BC₂¹⁶⁺ as an unsymmetric line, lowest π state: a two-sided bound from Temple's inequality, with the next level bounded by Sturmians

An electron moves around these fixed nuclei, with positions (x, y, z) in bohr:
  1: charge 5 at (0, 0, 0.078)
  2: charge 6 at (0, 0, 0.578)
  3: charge 6 at (0, 0, −0.622)
E is the lowest level that is odd in x. In atomic units, without the constant repulsion between the nuclei, H = −∇²/2 + V, where V is the sum over the nuclei of −(charge)/(distance from the nucleus). The lowest such state is χ = x times a positive function, as it has no nodes beyond those that its symmetry forces. Since ∇²χ = 0, ∇²(χf) = χΔf, where Δf = ∇²f + 2∇χ·∇f/χ.
A variational calculation with many Gaussians gives E ≈ −18.332 (computed). It guides the search, but the proof does not rely on it. The task is to bound E from both sides, without a basis set. Proved bounds are rounded outwards at each step, and the window comes from the printed bounds.

Let E₁ be the next level among states that are odd in x and even in y, as the lowest one is. On these states (H − E)(H − E₁) ≥ 0, as no level lies between. For a trial state with mean ⟨H⟩ < E₁ and variance σ² = ⟨H²⟩ − ⟨H⟩², that gives
  ⟨H⟩ − σ²/(E₁ − ⟨H⟩) ≤ E ≤ ⟨H⟩ (Temple's inequality).
E₁ may be replaced by a proved lower bound that is still above ⟨H⟩, but not by a variational estimate, which is too high. So first bound E₁ from below.

Let T = (k² − ∇²)/2. By the Birman–Schwinger principle, H has as many levels below −k²/2 as −kT⁻¹V has eigenvalues above k. For one nucleus of charge Z, that operator's eigenvalues are Z/n, and its eigenfunctions are the Sturmians of shell n, which are hydrogen-like orbitals that all have the exponent k. Keep the shells n ≤ N on each nucleus, and raise its other eigenvalues to Z/(N + 1). In the inner product ⟨f|T|g⟩, that gives
  −kT⁻¹V ≤ C + F,
where the number C is the sum of Z/(N + 1) over the nuclei, and F is the sum of Z(1/n − 1/(N + 1)) times the projection on each shell that is kept. F has finite rank, so its eigenvalues are those of a small matrix of the Sturmians' overlaps. These are polynomials times exponentials, such as (1 + kR) exp(−kR) for two 1s Sturmians a distance R apart. If C plus F's second largest eigenvalue on these states is at most k, then E₁ ≥ −k²/2. Each step tries one more shell on each group of nuclei, up to N = 3, and keeps the best if it gains enough. Here are the smallest such k, rounded up, as shells are added, where N is listed for the groups of nuclei {1}, {2} and {3}:
  N | size of the matrix | C | k | F's two largest eigenvalues | −k²/2, rounded down
  2, 2, 2 | 3 | 5.667 | 6.66 | 1.218, 0.993 | −22.18
  3, 2, 2 | 5 | 5.250 | 6.38 | 1.562, 1.130 | −20.36
  2, 3, 2 | 5 | 5.167 | 6.25 | 1.690, 1.076 | −19.54 (kept)
  2, 2, 3 | 5 | 5.167 | 6.39 | 1.553, 1.217 | −20.42
  3, 3, 2 | 7 | 4.750 | 6.04 | 2.029, 1.283 | −18.25 (kept)
  2, 3, 3 | 7 | 4.667 | 6.16 | 1.770, 1.484 | −18.98
  3, 3, 3 | 9 | 4.250 | 5.89 | 2.137, 1.639 | −17.35 (kept)
At k = 5.89, the condition was verified in interval arithmetic, which proves E₁ ≥ −17.35.

Terms that are alike share a coefficient, and are written as sums:
  Σ is over all the nuclei
  Σ_A is over nucleus 1
  Σ_B is over nucleus 2
  Σ_C is over nucleus 3
  Σ_K is over the pair (1, 2), 0.50 apart
  Σ_L is over the pair (1, 3), 0.70 apart
  Σ_M is over the pair (2, 3), 1.2 apart
  Σ_T is over the triple (1, 2, 3)
Inside a sum, a, b and d are the electron's distances from the first, second and third nucleus. So |∇a| = 1 and Δa = 4/a, and c = ∇a·∇b is the cosine of the angle between the directions to the two nuclei. Also r² = x² + y² + z².

Now take ψ = χP, with P a combination of Slater-like functions, so that Hψ = χ(VP − ΔP/2). The variance is the mean square of Hψ/ψ − ⟨H⟩, the deviation of the local energy. The tables of regions show where that is large, but do not steer the search. Each round scans a fixed list of functions, with exponents and constants sized from the variational calculation, skipping any that are nearly combinations of those in use. Of the candidates that do not raise ⟨H⟩ too far, it keeps the one that gives the least σ². The others shown are sampled afterwards, favouring a low σ² or ⟨H⟩ but leaving out near-ties with the one kept. These rounds are only computed, and the last state is then treated rigorously.

Using the computed E, draw an exponent at random near 0.9√(−2E), and round it. Start with equal orbitals on all the nuclei, P = Σ(exp(−5.7a)).
Then ⟨H⟩ ≈ −16.83 and σ² ≈ 47. As ⟨H⟩ is above −17.35, this gives no lower bound yet.

Round 1. The variance comes from these regions:
  region | probability | share of σ² | mean deviation there
  within 0.2 of nucleus 1 | 3% | 21% | 15
  within 0.2 of nucleus 2 | 2% | 19% | 16
  within 0.2 of nucleus 3 | 2% | 27% | 23
  in between | 92% | 33% | −1.2
  over 1 from every nucleus | 1% | under 0.5% | −2.8
Some of the candidates have these Laplacians:
  f = Σ_M(exp(−5.7a − 2.85b)), Δf = Σ_M((−22.8/a − 11.4/b + 8.1225(5 + 4c)) exp(−5.7a − 2.85b)).
  f = Σ_L((a + b) exp(−2.85a − 2.85b)), Δf = Σ_L((4/a − 11.4(a + b)/a + 4/b − 11.4(a + b)/b − 11.4(1 + c) + 16.245(1 + c)(a + b)) exp(−2.85a − 2.85b)).
  f = Σ_M((a + b) exp(−2.85a − 2.85b)), Δf = Σ_M((4/a − 11.4(a + b)/a + 4/b − 11.4(a + b)/b − 11.4(1 + c) + 16.245(1 + c)(a + b)) exp(−2.85a − 2.85b)).
  f = Σ_L(b² exp(−5.7a)), Δf = Σ_L((10 − 22.8b²/a + 32.49b² − 22.8bc) exp(−5.7a)).
With the coefficients that minimize σ² for each of the 90 candidates, the results include:
  function | its coefficient | ⟨H⟩ | σ²
  Σ_M(exp(−5.7a − 2.85b)) | 23 | −17.008 | 40.0
  Σ_L((a + b) exp(−2.85a − 2.85b)) | 13 | −17.362 | 4.32
  Σ_M((a + b) exp(−2.85a − 2.85b)) | 18 | −17.902 | 4.15
  Σ_L(b² exp(−5.7a)) | 3.3 | −17.694 | 28.6
  Σ_T(exp(−1.9a − 1.9b − 1.9d)) | 37 | −18.206 | 1.16
Keep Σ_T(exp(−1.9a − 1.9b − 1.9d)). Rounded, P = Σ(exp(−5.7a)) + 40 Σ_T(exp(−1.9a − 1.9b − 1.9d)).
Then ⟨H⟩ ≈ −18.20 and σ² ≈ 1.2. Temple's correction is about 1.2/0.85 ≈ 1.4.

Round 2. The variance comes from these regions:
  region | probability | share of σ² | mean deviation there
  within 0.2 of nucleus 1 | 2% | 5% | 1.6
  within 0.2 of nucleus 2 | 1% | 3% | −2.2
  within 0.2 of nucleus 3 | under 0.5% | 3% | 2.2
  in between | 95% | 89% | within ±0.05
  over 1 from every nucleus | 2% | under 0.5% | −0.39
Some of the candidates have these Laplacians:
  f = Σ_M(exp(−4.56a − 1.14b)), Δf = Σ_M((−18.24/a − 4.56/b + 1.2996(17 + 8c)) exp(−4.56a − 1.14b)).
  f = Σ_K((b − a) exp(−5.7b)), Δf = Σ_K((−4/a + 4/b − 22.8(b − a)/b + 11.4(c − 1) + 32.49(b − a)) exp(−5.7b)).
  f = Σ_B(a³ exp(−5.7a)), Δf = Σ_B((18a − 57a² + 32.49a³) exp(−5.7a)).
  f = Σ_K(exp(−5a − 5b)), Δf = Σ_K((−20/a − 20/b + 50 + 50c) exp(−5a − 5b)).
  f = Σ_K(exp(−1.14a − 4.56b)), Δf = Σ_K((−4.56/a − 18.24/b + 1.2996(17 + 8c)) exp(−1.14a − 4.56b)).
With the coefficients that minimize σ² for each of the 89 candidates, the results include:
  function | its coefficient | ⟨H⟩ | σ²
  Σ_M(exp(−4.56a − 1.14b)) | 7.8 | −18.297 | 0.589
  Σ_K((b − a) exp(−5.7b)) | no gain (meaning under about 1%)
  Σ_B(a³ exp(−5.7a)) | 1.4 | −18.217 | 1.14
  Σ_K(exp(−5a − 5b)) | no gain
  Σ_K(exp(−1.14a − 4.56b)) | 3.6 | −18.287 | 0.663
Keep Σ_M(exp(−4.56a − 1.14b)). Rounded, P = Σ(exp(−5.7a)) + 50 Σ_T(exp(−1.9a − 1.9b − 1.9d)) + 8 Σ_M(exp(−4.56a − 1.14b)).
Then ⟨H⟩ ≈ −18.30 and σ² ≈ 0.59. Temple's correction is about 0.59/0.95 ≈ 0.62.

Round 3. The variance comes from these regions:
  region | probability | share of σ² | mean deviation there
  within 0.2 of nucleus 1 | 2% | 3% | −0.3
  within 0.2 of nucleus 2 | 1% | 21% | 2.8
  within 0.2 of nucleus 3 | under 0.5% | 1% | 0.4
  in between | 95% | 75% | within ±0.05
  over 1 from every nucleus | 2% | under 0.5% | −0.28
Some of the candidates have these Laplacians:
  f = Σ_L(exp(−5.7a − 2.85b)), Δf = Σ_L((−22.8/a − 11.4/b + 8.1225(5 + 4c)) exp(−5.7a − 2.85b)).
  f = Σ_K(exp(−5.7b)/(2 + a)), Δf = Σ_K((−22.8/(b(2 + a)) + 32.49/(2 + a) − 4/(a(2 + a)²) + 11.4c/(2 + a)² + 2/(2 + a)³) exp(−5.7b)).
  f = Σ_M((a + b)² exp(−2.85a − 2.85b)), Δf = Σ_M((8(a + b)/a − 11.4(a + b)²/a + 8(a + b)/b − 11.4(a + b)²/b + 4(1 + c) − 22.8(1 + c)(a + b) + 16.245(1 + c)(a + b)²) exp(−2.85a − 2.85b)).
  f = Σ_M(exp(−5.7a)/(0.5 + b)), Δf = Σ_M((−22.8/(a(0.5 + b)) + 32.49/(0.5 + b) − 4/(b(0.5 + b)²) + 11.4c/(0.5 + b)² + 2/(0.5 + b)³) exp(−5.7a)).
With the coefficients that minimize σ² for each of the 88 candidates, the results include:
  function | its coefficient | ⟨H⟩ | σ²
  Σ_L(exp(−5.7a − 2.85b)) | −3.4 | −18.301 | 0.507
  Σ_K(exp(−5.7b)/(2 + a)) | −6.9 | −18.324 | 0.247
  Σ_M((a + b)² exp(−2.85a − 2.85b)) | 2.7 | −18.302 | 0.424
  Σ_M(exp(−5.7a)/(0.5 + b)) | −5.4 | −18.326 | 0.209
Keep Σ_M(exp(−5.7a)/(0.5 + b)). Rounded, P = Σ(exp(−5.7a)) + 30 Σ_T(exp(−1.9a − 1.9b − 1.9d)) + 17 Σ_M(exp(−4.56a − 1.14b)) − 5.4 Σ_M(exp(−5.7a)/(0.5 + b)).
Then ⟨H⟩ ≈ −18.32 and σ² ≈ 0.21. Temple's correction is about 0.21/0.97 ≈ 0.22.

Round 4. The variance comes from these regions:
  region | probability | share of σ² | mean deviation there
  within 0.2 of nucleus 1 | 2% | 11% | −0.8
  within 0.2 of nucleus 2 | 1% | 4% | −0.1
  within 0.2 of nucleus 3 | under 0.5% | 21% | 3.2
  in between | 95% | 64% | 0.01
  over 1 from every nucleus | 2% | under 0.5% | −0.08
Some of the candidates have these Laplacians:
  f = Σ_B(exp(−15a)), Δf = Σ_B((225 − 60/a) exp(−15a)).
  f = Σ_L((b − a) exp(−5.7b)), Δf = Σ_L((−4/a + 4/b − 22.8(b − a)/b + 11.4(c − 1) + 32.49(b − a)) exp(−5.7b)).
  f = Σ_M(exp(−1.14a − 4.56b)), Δf = Σ_M((−4.56/a − 18.24/b + 1.2996(17 + 8c)) exp(−1.14a − 4.56b)).
  f = Σ_C(a² exp(−10a)), Δf = Σ_C((10 − 80a + 100a²) exp(−10a)).
  f = Σ_L((b² − a²) exp(−10b)), Δf = Σ_L((40a²/b − 80b − 100a² + 40ac + 100b²) exp(−10b)).
With the coefficients that minimize σ² for each of the 87 candidates, the results include:
  function | its coefficient | ⟨H⟩ | σ²
  Σ_B(exp(−15a)) | no gain
  Σ_L((b − a) exp(−5.7b)) | 0.58 | −18.3250 | 0.136
  Σ_M(exp(−1.14a − 4.56b)) | −0.56 | −18.3239 | 0.204
  Σ_C(a² exp(−10a)) | 10 | −18.3265 | 0.167
  Σ_L(b² exp(−5.7a)) | 1.5 | −18.3213 | 0.114
  Σ_L((b² − a²) exp(−10b)) | 0.78 | −18.3276 | 0.124
Keep Σ_L(b² exp(−5.7a)). Rounded, P = Σ(exp(−5.7a)) + 37 Σ_T(exp(−1.9a − 1.9b − 1.9d)) + 21 Σ_M(exp(−4.56a − 1.14b)) − 5.7 Σ_M(exp(−5.7a)/(0.5 + b)) + 1.5 Σ_L(b² exp(−5.7a)).
Then ⟨H⟩ ≈ −18.32 and σ² ≈ 0.12. Temple's correction is about 0.12/0.97 ≈ 0.12.

Round 5. The variance comes from these regions:
  region | probability | share of σ² | mean deviation there
  within 0.2 of nucleus 1 | 2% | 3% | 0.01
  within 0.2 of nucleus 2 | 1% | 5% | 0.2
  within 0.2 of nucleus 3 | under 0.5% | 11% | 1.5
  in between | 95% | 80% | −0.01
  over 1 from every nucleus | 2% | 1% | 0.13
Some of the candidates have these Laplacians:
  f = Σ_L((a² − b²) exp(−15a)), Δf = Σ_L((−120a + 60b²/a + 225a² − 225b² + 60bc) exp(−15a)).
With the coefficients that minimize σ² for each of the 86 candidates, the results include:
  function | its coefficient | ⟨H⟩ | σ²
  Σ_L((a + b) exp(−2.85a − 2.85b)) | 2.6 | −18.3299 | 0.0554
  Σ_L((a² − b²) exp(−15a)) | 0.22 | −18.3210 | 0.112
  Σ_L((b² − a²) exp(−10b)) | 0.66 | −18.3247 | 0.0832
  Σ_L((b − a) exp(−5.7b)) | 0.43 | −18.3221 | 0.0977
Keep Σ_L((a + b) exp(−2.85a − 2.85b)). Rounded, P = Σ(exp(−5.7a)) + 32 Σ_T(exp(−1.9a − 1.9b − 1.9d)) + 20 Σ_M(exp(−4.56a − 1.14b)) − 5.4 Σ_M(exp(−5.7a)/(0.5 + b)) + 1.6 Σ_L(b² exp(−5.7a)) + 2.6 Σ_L((a + b) exp(−2.85a − 2.85b)).
Then ⟨H⟩ ≈ −18.330 and σ² ≈ 0.056. Temple's correction is about 0.056/0.98 ≈ 0.057.

Round 6. The variance comes from these regions:
  region | probability | share of σ² | mean deviation there
  within 0.2 of nucleus 1 | 2% | 12% | −0.2
  within 0.2 of nucleus 2 | 1% | 6% | 0.2
  within 0.2 of nucleus 3 | under 0.5% | 15% | 0.9
  in between | 95% | 60% | −0.01
  over 1 from every nucleus | 2% | 7% | 0.38
Some of the candidates have these Laplacians:
  f = r² exp(−5.7√(0.2 + r²)), Δf = (10 + 32.49r⁴/(0.2 + r²) + 5.7r⁴/((0.2 + r²)√(0.2 + r²)) − 51.3r²/√(0.2 + r²)) exp(−5.7√(0.2 + r²)).
  f = Σ_A(a² exp(−5.7a)), Δf = Σ_A((10 − 45.6a + 32.49a²) exp(−5.7a)).
  f = Σ_L((a − b) exp(−5.7a)), Δf = Σ_L((4/a − 22.8(a − b)/a − 4/b + 11.4(c − 1) + 32.49(a − b)) exp(−5.7a)).
  f = Σ_L((b² − a²) exp(−15b)), Δf = Σ_L((60a²/b − 120b − 225a² + 60ac + 225b²) exp(−15b)).
With the coefficients that minimize σ² for each of the 85 candidates, the results include:
  function | its coefficient | ⟨H⟩ | σ²
  r² exp(−5.7√(0.2 + r²)) | −5.8 | −18.3317 | 0.0356
  Σ_A(a² exp(−5.7a)) | −3.6 | −18.3317 | 0.0314
  Σ_T(abd exp(−1.9a − 1.9b − 1.9d)) | −3.5 | −18.3314 | 0.0396
  Σ_L((a − b) exp(−5.7a)) | −0.28 | −18.3302 | 0.0542
  Σ_L((b² − a²) exp(−15b)) | 0.44 | −18.3306 | 0.0428
Keep Σ_A(a² exp(−5.7a)). Rounded, P = Σ(exp(−5.7a)) + 34 Σ_T(exp(−1.9a − 1.9b − 1.9d)) + 25 Σ_M(exp(−4.56a − 1.14b)) − 7 Σ_M(exp(−5.7a)/(0.5 + b)) + 1.8 Σ_L(b² exp(−5.7a)) + 4.4 Σ_L((a + b) exp(−2.85a − 2.85b)) − 3.6 Σ_A(a² exp(−5.7a)).
Then ⟨H⟩ ≈ −18.332 and σ² ≈ 0.032. Temple's correction is about 0.032/0.98 ≈ 0.033.

Round 7. The variance comes from these regions:
  region | probability | share of σ² | mean deviation there
  within 0.2 of nucleus 1 | 2% | 13% | 0.03
  within 0.2 of nucleus 2 | 1% | 18% | 0.1
  within 0.2 of nucleus 3 | under 0.5% | 11% | 0.2
  in between | 95% | 56% | within ±0.005
  over 1 from every nucleus | 2% | 2% | 0.05
Some of the candidates have these Laplacians:
  f = Σ_M(b² exp(−5.7a)), Δf = Σ_M((10 − 22.8b²/a + 32.49b² − 22.8bc) exp(−5.7a)).
  f = Σ_K(a exp(−5.7b)), Δf = Σ_K((4/a − 22.8a/b + 32.49a − 11.4c) exp(−5.7b)).
  f = Σ_M(exp(−5.7a)/(2 + b)), Δf = Σ_M((−22.8/(a(2 + b)) + 32.49/(2 + b) − 4/(b(2 + b)²) + 11.4c/(2 + b)² + 2/(2 + b)³) exp(−5.7a)).
  f = Σ_B(exp(−5.7a)/(2 + a)), Δf = Σ_B((−22.8/(a(2 + a)) + 32.49/(2 + a) − 4/(a(2 + a)²) + 11.4/(2 + a)² + 2/(2 + a)³) exp(−5.7a)).
With the coefficients that minimize σ² for each of the 84 candidates, the results include:
  function | its coefficient | ⟨H⟩ | σ²
  Σ_M(b² exp(−5.7a)) | 0.22 | −18.3319 | 0.0241
  Σ_K(a exp(−5.7b)) | 0.60 | −18.3319 | 0.0231
  Σ_M(exp(−5.7a)/(2 + b)) | 10 | −18.3319 | 0.0235
  Σ_B(exp(−5.7a)/(2 + a)) | 5.6 | −18.3319 | 0.0202
  Σ_L((b² − a²) exp(−10b)) | 0.41 | −18.3320 | 0.0242
Keep Σ_B(exp(−5.7a)/(2 + a)). Rounded, P = Σ(exp(−5.7a)) + 36 Σ_T(exp(−1.9a − 1.9b − 1.9d)) + 32 Σ_M(exp(−4.56a − 1.14b)) − 14.1 Σ_M(exp(−5.7a)/(0.5 + b)) + 2 Σ_L(b² exp(−5.7a)) + 5 Σ_L((a + b) exp(−2.85a − 2.85b)) − 5.4 Σ_A(a² exp(−5.7a)) + 5.6 Σ_B(exp(−5.7a)/(2 + a)).
Then ⟨H⟩ ≈ −18.332 and σ² ≈ 0.020. Temple's correction is about 0.020/0.98 ≈ 0.020.
One more round still finds a gain, but only seven rounds were planned, so stop here.

For the last state kept, integration with interval arithmetic on boxes, with separate bounds at the nuclei and far away, gives −18.3324 ≤ ⟨H⟩ ≤ −18.3315 and σ² ≤ 0.0205. Temple's correction is at most 0.0205/0.981 ≤ 0.0209, which proves −18.3533 ≤ E ≤ −18.3315, a window of 0.022.